Ising chain, with J₁, J₂, K, L and h

An infinite chain has spins σ = ±1. The energy is the sum over i of w = J₁σᵢ₋₁σᵢ + J₂σᵢ₋₂σᵢ + Kσᵢ₋₄σᵢ₋₂σᵢ + Lσᵢ₋₄σᵢ₋₃σᵢ₋₁σᵢ − hσᵢ. Bound the least energy per site, E₀, over all sequences, for (J₁, J₂, K, L, h) = (3, 4, −3, 3, 11), (1, 1, −1, 1, 2) and (6, −2, 7, 6, 7).

A sequence is a walk v → v′ on 16 states, the last four symbols, and w(x) is the cost of appending x. For any function u, u(v′) − u(v) telescopes, so E₀ ≥ min [w + u(v′) − u(v)] over all steps. Any cycle's mean cost is an upper bound, and the best u reaches the minimum mean cycle.

For (3, 4, −3, 3, 11), no step is cheaper than appending + to −−−−, so E₀ ≥ −3 − 4 − 3 − 3 − 11 = −24. Howard's policy iteration chooses one step p from each state, at first the cheapest. It keeps the best cycle, reroutes the states that miss it, and solves u(v) = w − (cycle mean) + u(v′) along p. The next round takes the steps of least w + u(v′). The table gives each round's p, after rerouting, and its u.

v | w(+) | w(−) | p₁ | u₁ | p₂ | u₂
++++ | −4 | 4 | + | 0 | − | 34/3
+++− | −16 | 16 | + | −20 | + | 0
++−+ | −6 | 6 | + | −8 | − | 26/3
++−− | −18 | 18 | + | −28 | + | 2
+−++ | −10 | 10 | + | −6 | + | 26/3
+−+− | −10 | 10 | + | −26 | + | −14/3
+−−+ | −12 | 12 | + | −14 | + | 38/3
+−−− | −12 | 12 | + | −22 | + | 8
−+++ | −4 | 4 | + | 0 | − | 34/3
−++− | −4 | 4 | + | −8 | + | 12
−+−+ | −18 | 18 | + | −20 | + | −2
−+−− | −18 | 18 | + | −28 | + | 2
−−++ | 2 | −2 | − | −6 | − | 52/3
−−+− | −10 | 10 | + | −26 | + | −14/3
−−−+ | −12 | 12 | + | −14 | + | 38/3
−−−− | −24 | 24 | + | −34 | + | −4

Gaps are relative to the full range of the energy per site, from the minimum to the maximum mean cycle, 94/3.
Round 1: repeating (+) gives E₀ ≤ −4. A worst step, ++++ → +++−, gives E₀ ≥ 4 − 20 = −16, a gap of 38%.
Round 2: repeating (+−+++−) gives E₀ ≤ −22/3. Take u = u₂. Then no excess Δ = w + u(v′) − u(v) + 22/3 is negative:

v | u | Δ(+) | Δ(−)
++++ | 34/3 | 10/3 | 0
+++− | 0 | 0 | 76/3
++−+ | 26/3 | 4/3 | 0
++−− | 2 | 0 | 94/3
+−++ | 26/3 | 0 | 62/3
+−+− | −14/3 | 0 | 24
+−−+ | 38/3 | 0 | 2
+−−− | 8 | 0 | 22/3
−+++ | 34/3 | 10/3 | 0
−++− | 12 | 0 | 4/3
−+−+ | −2 | 0 | 68/3
−+−− | 2 | 0 | 94/3
−−++ | 52/3 | 10/3 | 0
−−+− | −14/3 | 0 | 24
−−−+ | 38/3 | 0 | 2
−−−− | −4 | 0 | 94/3

Δ vanishes along +−+− → −+−+ → +−++ → −+++ → +++− → ++−+ → +−+−, which repeats (+++−+−), so E₀ = (J₂ + 3K − J₁ − L − h)/3 = −22/3. No other cycle ties. A cheapest fault, …(+++−+−) +++−+++−+− (+++−+−)…, pays 4/3 on ++−+ → +−++. Now vary K alone. As E₀ is concave, certificates at the crossings and limits (not shown) prove the whole table.

a ground state | E₀ | range
(+++−+−) | (3K − 13)/3 | K ≤ −8/3
(++−−) | −7 | −8/3 ≤ K ≤ 0
(++++−) | (−35 − K)/5 | 0 ≤ K ≤ 5/2
(++++−−) | −5 − K | K ≥ 5/2

For (1, 1, −1, 1, 2), no step is cheaper than appending + to −−−−, so E₀ ≥ −1 − 1 − 1 − 1 − 2 = −6.

v | w(+) | w(−) | p₁ | u₁ | p₂ | u₂
++++ | 0 | 0 | + | 0 | − | 2
+++− | −4 | 4 | + | −6 | + | 0
++−+ | 0 | 0 | + | −2 | − | 2
++−− | −4 | 4 | + | −10 | + | 2
+−++ | −2 | 2 | + | −2 | + | 2
+−+− | −2 | 2 | + | −8 | + | 0
+−−+ | −2 | 2 | + | −6 | − | 4
+−−− | −2 | 2 | + | −8 | − | 4
−+++ | 0 | 0 | + | 0 | − | 2
−++− | 0 | 0 | + | −2 | − | 4
−+−+ | −4 | 4 | + | −6 | + | 0
−+−− | −4 | 4 | + | −10 | + | 2
−−++ | 2 | −2 | − | −4 | − | 4
−−+− | −2 | 2 | + | −8 | + | 0
−−−+ | −2 | 2 | + | −6 | + | 4
−−−− | −6 | 6 | + | −12 | + | 0

Gaps are relative to the full range, 8.
Round 1: repeating (+) gives E₀ ≤ 0. The worst step, −++− → ++−−, gives E₀ ≥ −10 + 2 = −8, a gap of 100%.
Round 2: repeating (+−+++−) gives E₀ ≤ −2. Take u = u₂. Then no excess Δ = w + u(v′) − u(v) + 2 is negative:

v | u | Δ(+) | Δ(−)
++++ | 2 | 2 | 0
+++− | 0 | 0 | 8
++−+ | 2 | 2 | 0
++−− | 2 | 0 | 8
+−++ | 2 | 0 | 6
+−+− | 0 | 0 | 6
+−−+ | 4 | 0 | 0
+−−− | 4 | 0 | 0
−+++ | 2 | 2 | 0
−++− | 4 | 0 | 0
−+−+ | 0 | 0 | 6
−+−− | 2 | 0 | 8
−−++ | 4 | 2 | 0
−−+− | 0 | 0 | 6
−−−+ | 4 | 0 | 0
−−−− | 0 | 0 | 8

Δ vanishes along ++−− → +−−+ → −−++ → −++− → ++−−, which repeats (++−−), so E₀ = −J₂ − L = −2. The only other such cycle, (+++−+−), shares no state with it, so there is no residual entropy. Now vary h ≥ 0 alone.

a ground state | E₀ | range
(++−−) | −2 | 0 ≤ h ≤ 2
(+++−+−) | (−4 − h)/3 | 2 ≤ h ≤ 5
(+) | 2 − h | h ≥ 5

For (6, −2, 7, 6, 7), no step is cheaper than appending + to −−+−, so E₀ ≥ −6 − 2 − 7 − 6 − 7 = −28.

v | w(+) | w(−) | p₁ | u₁ | p₂ | u₂ | p₃ | u₃
++++ | 10 | −10 | − | 0 | − | 0 | − | 4
+++− | −14 | 14 | + | 8/5 | − | 4/3 | + | 14/3
++−+ | 0 | 0 | + | 36/5 | + | 8 | − | 28/3
++−− | −24 | 24 | + | −112/5 | + | −64/3 | + | −44/3
+−++ | −2 | 2 | + | −6/5 | + | −2/3 | + | 14/3
+−+− | −2 | 2 | + | 78/5 | − | −2/3 | − | 0
+−−+ | −12 | 12 | + | −34/5 | + | −6 | + | 0
+−−− | −12 | 12 | + | −98/5 | + | −18 | + | −56/3
−+++ | −16 | 16 | + | −38/5 | + | −22/3 | + | −8/3
−++− | −16 | 16 | + | −2/5 | + | 2/3 | + | 8/3
−+−+ | 2 | −2 | + | 46/5 | + | 10 | − | 22/3
−+−− | 2 | −2 | + | 18/5 | − | −34/3 | − | −34/3
−−++ | −4 | 4 | + | −16/5 | + | −8/3 | + | 8/3
−−+− | −28 | 28 | + | −52/5 | + | −28/3 | + | −34/3
−−−+ | 14 | −14 | − | −16 | − | −44/3 | − | −16
−−−− | −10 | 10 | + | −88/5 | + | −16 | + | −50/3

Gaps are relative to the full range, 70/3.
Round 1: repeating (−++++) gives E₀ ≤ −42/5. The worst step, −+−− → +−−−, gives E₀ ≥ −2 − 98/5 − 18/5 = −126/5, a gap of 72%.
Round 2: repeating (−−++++) gives E₀ ≤ −26/3. The worst step, −+−+ → +−+−, gives E₀ ≥ −2 − 2/3 − 10 = −38/3, a gap of 17%.
Round 3: repeating (−−+−+−) gives E₀ ≤ −28/3. Take u = u₃. Then no excess Δ = w + u(v′) − u(v) + 28/3 is negative:

v | u | Δ(+) | Δ(−)
++++ | 4 | 58/3 | 0
+++− | 14/3 | 0 | 4
++−+ | 28/3 | 14/3 | 0
++−− | −44/3 | 0 | 88/3
+−++ | 14/3 | 0 | 28/3
+−+− | 0 | 44/3 | 0
+−−+ | 0 | 0 | 10
+−−− | −56/3 | 0 | 70/3
−+++ | −8/3 | 0 | 98/3
−++− | 8/3 | 0 | 8
−+−+ | 22/3 | 26/3 | 0
−+−− | −34/3 | 68/3 | 0
−−++ | 8/3 | 0 | 40/3
−−+− | −34/3 | 0 | 112/3
−−−+ | −16 | 42 | 0
−−−− | −50/3 | 0 | 58/3

Δ vanishes along +−−− → −−−+ → −−+− → −+−+ → +−+− → −+−− → +−−−, which repeats (+−+−−−), so E₀ = (J₂ + h − J₁ − 3K − L)/3 = −28/3. No other cycle ties. A cheapest fault, …(+−+−−−) +−++++−+−−− (+−+−−−)…, pays 26/3 on −+−+ → +−++. Now vary K alone.

a ground state | E₀ | range
(+++−+−) | K − 7 | K ≤ −7/2
(++++−+−) | (3K − 63)/7 | −7/2 ≤ K ≤ 35/11
(++++−) | (−35 − K)/5 | 35/11 ≤ K ≤ 5
(++++−+−−−+−) | (−73 − 3K)/11 | 5 ≤ K ≤ 71/12
(+−+−−−) | (−7 − 3K)/3 | K ≥ 71/12